A wire network of seven cells at flux 1/5 per square

· 1 2 3
4 5 6 ·
7 · · ·

Equal digits mark the unit squares of one cell, and thin wires follow the cells' outlines. With f = 1/5 flux quanta per square, bound the lowest eigenvalue λ of (−i d/ds − a)², where a is the vector potential along a wire and junctions are Kirchhoff. In a superconductor, λ sets the Little–Parks shift of Tc.

Bounds are rounded outwards (lower ones down, upper ones up). Percentages come from the printed bounds.

From the picture's lower left corner, the junctions are at A(2, 3), B(3, 3), C(1, 2), D(2, 2), E(3, 2), F(0, 1), G(1, 1), H(2, 1). A ring of length P whose flux is δ from an integer costs at least (2πδ/P)². Share out each wire's kinetic energy among rings:

cells enclosed | wires | P | flux | level | share | share×level ≥
3 | BE BE′ | 4 | 1/5 | π²/100 | 1/2 | 0.049
7 | FG FG′ | 4 | 1/5 | π²/100 | 1/2 | 0.049
1, 5 | AC AD CG DH GH | 6 | 2/5 | 4π²/225 | 1/4 | 0.043
2, 3 | AB AD BE′ DE | 6 | 2/5 | 4π²/225 | 1/4 | 0.043
2, 6 | AB AD BE DH EH | 6 | 2/5 | 4π²/225 | 1/4 | 0.043
4, 5 | CD CF DH FG GH | 6 | 2/5 | 4π²/225 | 1/4 | 0.043
4, 7 | CF CG FG′ | 6 | 2/5 | 4π²/225 | 1/2 | 0.087
1, 2, 3 | AB AC BE′ CD DE | 8 | 3/5 | π²/100 | 1/4 | 0.024
1, 2, 6 | AB AC BE CD DH EH | 8 | 3/5 | π²/100 | 1/4 | 0.024
1, 5, 6 | AC AD CG DE EH GH | 8 | 3/5 | π²/100 | 1/4 | 0.024
4, 5, 6 | CD CF DE EH FG GH | 8 | 3/5 | π²/100 | 1/4 | 0.024

No wire's shares may exceed 1 in all, and each wire collects share×level from every ring through it. The phase θ is for later.

wire | cells beside it | ℓ | θ = 2πf∫x dy | share used | cost per probability
AB | 2 | 1 | 0 | 1 | 0.043 + 0.043 + 0.024 + 0.024 = 0.134
AC | 1 | 2 | −2π/5 | 1 | 0.043 + 0.024 + 0.024 + 0.024 = 0.115
AD | 1, 2 | 1 | −4π/5 | 1 | 0.043 + 0.043 + 0.043 + 0.024 = 0.153
BE | 2, 3 | 1 | −6π/5 | 1 | 0.049 + 0.043 + 0.024 = 0.116
BE′ | 3 | 3 | −8π/5 | 1 | 0.049 + 0.043 + 0.024 = 0.116
CD | 1, 5 | 1 | 0 | 1 | 0.043 + 0.024 + 0.024 + 0.024 = 0.115
CF | 4 | 2 | 0 | 1 | 0.043 + 0.087 + 0.024 = 0.154
CG | 4, 5 | 1 | −2π/5 | 1 | 0.043 + 0.087 + 0.024 = 0.154
DE | 2, 6 | 1 | 0 | 1 | 0.043 + 0.024 + 0.024 + 0.024 = 0.115
DH | 5, 6 | 1 | −4π/5 | 1 | 0.043 + 0.043 + 0.043 + 0.024 = 0.153
EH | 6 | 2 | −6π/5 | 1 | 0.043 + 0.024 + 0.024 + 0.024 = 0.115
FG | 4, 7 | 1 | 0 | 1 | 0.049 + 0.043 + 0.024 = 0.116
FG′ | 7 | 3 | 2π/5 | 1 | 0.049 + 0.087 = 0.136
GH | 5 | 1 | 0 | 1 | 0.043 + 0.043 + 0.024 + 0.024 = 0.134

The cheapest wire bounds the whole, so λ ≥ 0.115, set by AC, CD, DE and EH. From above, London's trial state has constant modulus. If its phase winds (0, 0, 0, 0, 0, 0, 0) times around the cells, its loop currents 2πj obey Kirchhoff's equations, with lengths as resistances and winding − flux as the source:

4j₁ − j₂ − j₅ = −1/5
−j₁ + 4j₂ − j₃ − j₆ = −1/5
−j₂ + 4j₃ = −1/5
4j₄ − j₅ − j₇ = −1/5
−j₁ − j₄ + 4j₅ − j₆ = −1/5
−j₂ − j₅ + 4j₆ = −1/5
−j₄ + 4j₇ = −1/5

Thus j ≈ (−0.1154, −0.1282, −0.0820, −0.1022, −0.1332, −0.1154, −0.0755), and Σj×(right side) ≈ 0.1504. Times 4π², over the total length 21, this gives λ ≤ 0.2828. The windings (0, 0, 0, 0, 1, 0, 0) give the next-lowest value, 0.3774.

Solving on each wire gives an exact count. The levels below k² number Σ⌊kℓ/π⌋ plus the negative pivots of the Hermitian matrix with diagonal Σ cot kℓ and off-diagonals −Σexp(iθ)/sin kℓ.

Here every kℓ is below π, so only the pivots count.

k | pivots, A to H | count
0.4997 | 4.31, 2.72, 4.50, 4.61, 0.917, 2.06, 0.649, 4.8×10⁻⁵ | 0
0.4998 | 4.31, 2.72, 4.50, 4.61, 0.915, 2.06, 0.645, −0.0047 | 1

The count gives 0.249700 ≤ λ ≤ 0.249801. The rings reach 46% of that upper bound, and London's exceeds it by 13%.

The three methods at this and other fields:

flux f | rings' bound, best shares | λ | London's bound | windings
1/20 | 0.0103 | 0.0176 to 0.0177 | 0.0177 | (0, 0, 0, 0, 0, 0, 0)
1/10 | 0.0409 | 0.0697 to 0.0698 | 0.0707 | (0, 0, 0, 0, 0, 0, 0)
1/5 | 0.119 | 0.249700 to 0.249801 | 0.283 | (0, 0, 0, 0, 0, 0, 0)
3/10 | 0.156 | 0.384 to 0.385 | 0.481 | (0, 0, 0, 0, 1, 0, 0)
2/5 | 0.201 | 0.450 to 0.451 | 0.537 | (0, 1, 0, 0, 1, 0, 0)
1/2 | 0.333 | 0.472 to 0.473 | 0.567 | (0, 1, 0, 0, 1, 0, 1)